The ground-state spin of Fe₈ as a sulfide-bridged trigonal prism with both ends capped

Sites 1, 2, 3, 4, 8 are Fe³⁺ (s = 5/2); sites 5, 6, 7 are Fe²⁺ (s = 2). H = Σ J Sᵢ·Sⱼ over 15 bonds (model values, cm⁻¹):
J = 250 on 1–2, 1–3, 2–3, 2–4, 3–4
J = 200 on 1–4, 2–5, 3–6, 4–7
J = 150 on 5–6
J = 100 on 5–7, 5–8, 6–7, 6–8, 7–8
Without diagonalizing, which total spin from 1/2 to 37/2 has the least energy E(S)? M is the total Sᶻ.

Bounds are rounded outwards (lower ones down, upper ones up). Differences and the percentage come from the printed bounds.

Lieb–Mattis fails on the loop 1–2–3–1, with its 3 antiferromagnetic bonds. A best collinear state turns 2, 3, 7, 8 down and frustrates 1–4, 2–3, 5–6, 7–8, for an energy −14962.5 + 2×3912.5 = −7137.5 and |M| = 1/2.

S(A) sums the spins on the sites A, and a ⊗ b → c gives the sizes of two spins and of their sum. In a coupled state Sᵢ acts as gᵢS(A) (projection theorem), with g = 1 at first. Joining A to B adds the energy K times the product S(A)·S(B), where K = Σ J gᵢgⱼ over the bonds between them:
  Align S(3,8) to 5: g = 1/2.
  Align S(4,5) to 9/2: g = 4/9 for s = 2 and 5/9 for s = 5/2.
  S(3,8) with S₆, 5 ⊗ 2 → 3: product (12 − 30 − 6)/2 = −12, K = 200×(1/2) + 100×(1/2) = 150, energy −1800; g scales by (30 − 12)/12 = 3/2 and −1/2.
  S₂ with S(3,6,8), 5/2 ⊗ 3 → 11/2: product (35.75 − 8.75 − 12)/2 = 7.5, K = 250×(3/4) = 187.5, energy 1406.25; g scales by (8.75 + 7.5)/35.75 = 5/11 and 6/11.
  S₁ with S(2,3,6,8), 5/2 ⊗ 11/2 → 3: product (12 − 8.75 − 35.75)/2 = −16.25, K = 250×(5/11) + 250×(9/22) = 2375/11, energy −154375/44; g scales by (8.75 − 16.25)/12 = −5/8 and 13/8.
  S(1,2,3,6,8) with S₇, 3 ⊗ 2 → 5: product (30 − 12 − 6)/2 = 6, K = 100×(−39/88) + 100×(117/176) = 975/44, energy 2925/22; g scales by (12 + 6)/30 = 3/5 and 2/5.
  S(1,2,3,6,7,8) with S(4,5), 5 ⊗ 9/2 → 1/2: product (0.75 − 30 − 24.75)/2 = −27, K = 140105/792, energy −420315/88.
So min E ≤ −1800 + 1406.25 − 154375/44 + 2925/22 − 420315/88 = −8545.625, with S = 1/2. A matrix-product state certifies E(1/2) ≤ −8884. Any sector with a lower bound above that is out.

Split H − 750M into solvable pieces, whose minima add up to a lower bound. M′ is a piece's own M:
  125 S₂·S₅ − 150M′ is least at 5/2 ⊗ 2 → 1/2: 125×(−7) − 150×(1/2) = −950; likewise S₃·S₆
  200 S₄·S₇ − 300M′ is least at 5/2 ⊗ 2 → 1/2: 200×(−7) − 300×(1/2) = −1550
  50 S₂·S(1,5) − 150M′ is least at 5/2 ⊗ 9/2 → 2: 50×(−13.75) − 150×2 = −987.5; likewise S₃·S(1,6)
  25 S₅·S(2,6) is least at 2 ⊗ 9/2 → 5/2: 25×(−11) = −275; likewise S₆·S(3,5)
  25 S(2,3,4)² is least at spin 1/2: 25×0.75 = 18.75
  100 S(1,2,3,4)² − 450M′ is least at spin 2: 100×6 − 450×2 = −300
  50 S(5,6,7,8)² − 450M′ is least at spin 7/2: 50×15.75 − 450×(7/2) = −787.5
Bonds in several pieces get their full J: 200 + 50 = 250 on 1–2, 2–3, 2–4; 125 + 50 + 25 = 200 on 2–5; 100 + 2×25 = 150 on 5–6 (and bonds equivalent by symmetry). The pieces' fields total 450 + 2×150 = 750 on 1, 2, 3, 5, 6; 450 + 300 = 750 on 4, 7; 450 on 8. The field missing on single spins costs at most 300×(5/2) = 750. Subtract the squares' s(s+1) terms, 5493.75. The sum is −2×950 − 1550 − 2×987.5 − 2×275 + 18.75 − 300 − 787.5 − 750 − 5493.75 = −13287.5, so at M = S, E(S) ≥ −13287.5 + 750S. That reaches −8884 at S ≈ 5.87, and excludes S ≥ 13/2.

A moment bound minimizes ⟨H⟩ requiring only ⟨O†O⟩ ≥ 0 for spin polynomials O of a given degree (at degree 3, scalars and vectors on connected sites), and that S² acts as S(S+1) in the moments used. Optimality adds two facts about a sector's lowest state: ⟨[H, Sᵢ·Sⱼ×Sₖ]⟩ = 0, and ⟨[O, [H, O]]⟩ ≥ 0 for O = Σ c Sᵢ·Sⱼ. Certified bounds on E(S) (costs are for S = 1/2), with a dash where one wasn't run:
S | multiplets | degree 1 (18 moments, <0.1 s) ≥ | degree 2 (244, 0.1 s) ≥ | + optimality (244, 0.3 s) ≥ | + degree 3 (1510, 3 s) ≥ | trial ≤
1/2 | 3645 | −10235.0 | −8991.2 | −8968.4 | −8893.6 | −8884.0
3/2 | 6840 | −10182.7 | −8923.5 | −8901.0 | −8816.9 | −8801.0
5/2 | 9225 | −10070.3 | −8794.1 | – | – | –
7/2 | 10,590 | −9897.7 | −8601.0 | – | – | –
9/2 | 10,900 | −9656.4 | −8321.5 | – | – | –
11/2 | 10,285 | −9208.5 | −7803.3 | – | – | –
The spins not listed are already excluded.

Degree 1 removes none; degree 2 removes S = 5/2 to 11/2; optimality removes none; degree 3 removes S = 3/2. E(1/2) is enclosed to 9.6 cm⁻¹ (0.11% of 8884). So the ground state has S = 1/2, as the collinear state suggests. The lowest level of another spin lies between −8816.9 + 8884 = 67.1 and −8801 + 8893.6 = 92.6 cm⁻¹ higher.

Uncertified, symmetrized ⟨Sᵢ·Sⱼ⟩ at S = 1/2 in the last relaxation (trial state in brackets), for one bond of each symmetry class: −6.03 (−6.21) on 1–2, 4.26 (4.69) on 1–4, 2.99 (3.35) on 2–3, −5.48 (−5.67) on 2–4, −6.06 (−6.05) on 2–5, −6.32 (−6.30) on 4–7, 1.44 (1.73) on 5–6, −3.21 (−3.38) on 5–7, −4.36 (−4.54) on 5–8, 2.42 (2.88) on 7–8.